Moment hierarchy for the spin-1 Heisenberg model on the J₁–J₂ diamond lattice, J = (1, 0.5)

Spins 1 sit on the infinite J₁–J₂ diamond lattice. Its 3D cell has two sites (A1, A2), and A2(1,0,0) is A2 shifted by (1,0,0) cells. Each cell's 16 bonds form two symmetry classes:
class 1, J₁ = 1: A1–A2, A1–A2(1,0,0), A1–A2(0,1,0), A1–A2(0,0,−1) (first neighbours, making a connected net)
class 2, J₂ = 0.5: A1–A1(1,0,0), A1–A1(0,1,0), A1–A1(0,0,1), A1–A1(1,−1,0), A1–A1(1,0,1), A1–A1(0,1,1), A2–A2(1,0,0), A2–A2(0,1,0), A2–A2(0,0,1), A2–A2(1,−1,0), A2–A2(1,0,1), A2–A2(0,1,1) (second neighbours, making separate nets)
H = Σ J Sᵢ·Sⱼ counts each bond once, with ħ = 1. Bound the ground-state energy per site, e.

Bounds and proved ranges are rounded outwards (lower ends down, upper ends up), and a tiny safety margin can shift even round values. Gaps and percentages come from the printed numbers.

Let c₁, c₂ be the means of ⟨S·S⟩ over each class. Then e = 2c₁ + 3c₂. Adding angular momenta shows 4c₁ + 6c₂ ≥ −5 on a 5-site simplex (A1, A2, A1(−1,0,0), A1(0,−1,0), A1(0,0,1)). Multiplying by 0.5 gives e ≥ −2.5000.

Any state bounds e from above. These repeat a unit along the given cell vectors, perhaps with commuting or disjoint gates on top, so that interval arithmetic can evaluate them on the infinite lattice.
optimized unit | repeated by | e ≤
six unentangled spins | (1,0,0) (1,−1,1) (0,1,2) | −1.25 + 10⁻⁶
six spins with 48 commuting gates exp(−iθSᶻSᶻ), one a bond, in local axes | (1,0,0) (1,−1,1) (0,1,2) | −1.4973
two 9-site clusters | (1,0,2) (1,0,−1) (1,−3,−1) | −1.4296
two 9-site clusters joined by six 3-site gates | (1,0,2) (1,0,−1) (1,−3,−1) | −1.4844

The matrix ⟨P†Q⟩ over any list of operators is positive semidefinite in every state. A ground state averaged over symmetries keeps its energy, so entries can be equated under translations and 48 point operations, and many vanish or coincide by spin symmetries and time reversal. Optimizing over the remaining entries, or moments, is a semidefinite program, whose dual certificate is verified in interval arithmetic. The list is centred on A1, with 1 included, and reach is the sum of an operator's sites' distances from the centre, in bonds. For example, with A1, A2, A1(1,0,0) as sites 0 to 2, the matrix's real part, summed over components, includes
P \ Q | S₀ | S₁ | S₂ | iS₀×S₁ | iS₀×S₂
S₀ | 2 | c₁ | c₂ | −c₁ | −c₂
S₁ | c₁ | 2 | ⟨S₁·S₂⟩ | c₁ | 0
S₂ | c₂ | ⟨S₁·S₂⟩ | 2 | 0 | c₂
iS₀×S₁ | −c₁ | c₁ | 0 | 4 − c₁ − ⟨(S₀·S₁)²⟩ | 2⟨S₁·S₂⟩ − Re⟨(S₀·S₁)(S₀·S₂)⟩
iS₀×S₂ | −c₂ | 0 | c₂ | 2⟨S₁·S₂⟩ − Re⟨(S₀·S₁)(S₀·S₂)⟩ | 4 − c₂ − ⟨(S₀·S₂)²⟩

rung | operators added (how many) | moments | e ≥ | relative gap to −1.4973 | uncertified c₁, c₂ | seconds
1 | Sᵢ to reach 1 (17) | 7 | −2.5001 | 67% | −0.50, −0.50 | <0.1
2 | Sᵢ·Sⱼ on bonds to reach 2 (58) | 72 | −2.5001 | 67% | −0.50, −0.50 | <0.1
3 | Sᵢ×Sⱼ on bonds to reach 2 (58) | 152 | −2.0854 | 39% | −0.42, −0.42 | <0.1
4 | rank-2 SᵢSⱼ on bonds to reach 2 (58) | 152 | −2.0838 | 39% | −0.43, −0.41 | 0.1
5 | products of spins two steps apart to reach 2 (432) | 1204 | −1.8574 | 24% | −0.48, −0.30 | 4
6 | Sᵢ to reach 3 (239); Sᵢ·Sⱼ on bonds to reach 3 (214); rank-2 SᵢSⱼ on bonds to reach 3 (214) | 2753 | −1.8046 | 21% | −0.47, −0.29 | 22
Rank 2 is the symmetric traceless part of the tensor product, and pairs two steps apart get all three products.

Starting from rung 5's −1.8574, each group of operators is either dropped or extended by one shell, and the extensions' gains were used to choose rung 6:
operators | e ≥ if dropped | next reach (how many) | moments | e ≥ if extended
Sᵢ | −2.3551 | 2 (83) | 1204 | −1.8450
Sᵢ·Sⱼ on bonds | −1.9828 | 3 (214) | 1716 | −1.8574
Sᵢ×Sⱼ on bonds | −2.1273 | 3 (214) | 2207 | −1.8573
rank-2 SᵢSⱼ on bonds | −1.8578 | 3 (214) | 2703 | −1.8573
products of spins two steps apart | −2.0838 | not run | – | –
Dropping Sᵢ costs most, 0.4977 or 138% of that rung's gap. Of the extensions that were run, that of Sᵢ gains most, 0.0124 or 3.4% of that rung's gap.

Rung 6 raises the −2.5000 worked out above to −1.8046, with a separate certificate that isn't printed. So −1.8046 ≤ e ≤ −1.4973, which is 0.2473 to 0.5546 below the unentangled state's −1.25. Minimizing and maximizing a mean under rung 5 and e ≤ −1.4973 bounds it too.
symmetry-averaged mean | rung 6, uncertified | best trial state | proved range
c₁ | −0.469 | −0.366 | −0.858 to −0.057
c₂ | −0.289 | −0.255 | −0.461 to 0.073
S·S on A1–A2(1,1,0) (2 steps) | 0.234 | not run | −0.085 to 0.567
S·S on A1–A1(1,1,1) (2 steps) | 0.182 | not run | −1.063 to 0.986
S·S on A1–A2(1,1,−1) (3 steps) | −0.110 | not run | ≥ −1.919
S·S on A1–A2(1,−1,1) (3 steps) | −0.318 | not run | −0.979 to 0.732

At other values of J₂, rung 5 and a state with commuting gates, its repeating unit and angles chosen afresh for each row, give these bounds, beside the rung's uncertified means:
J₂ | e ≥ | e ≤ | relative gap | c₁ | c₂ | S·S on A1–A2(1,1,0)
−0.1 | −2.8880 | −2.8161 | 2.6% | −1.17 | 0.92 | −0.92
0.1 | −1.8646 | −1.7394 | 7.2% | −1.14 | 0.71 | −0.64
0.3 | −1.6264 | −1.2960 | 25% | −0.73 | −0.09 | 0.22
0.7 | −2.2753 | −1.8390 | 24% | −0.33 | −0.38 | 0.24
0.9 | −2.7576 | −2.2460 | 23% | −0.26 | −0.42 | 0.19
1.3 | −3.7918 | −3.1253 | 21% | −0.18 | −0.44 | 0.14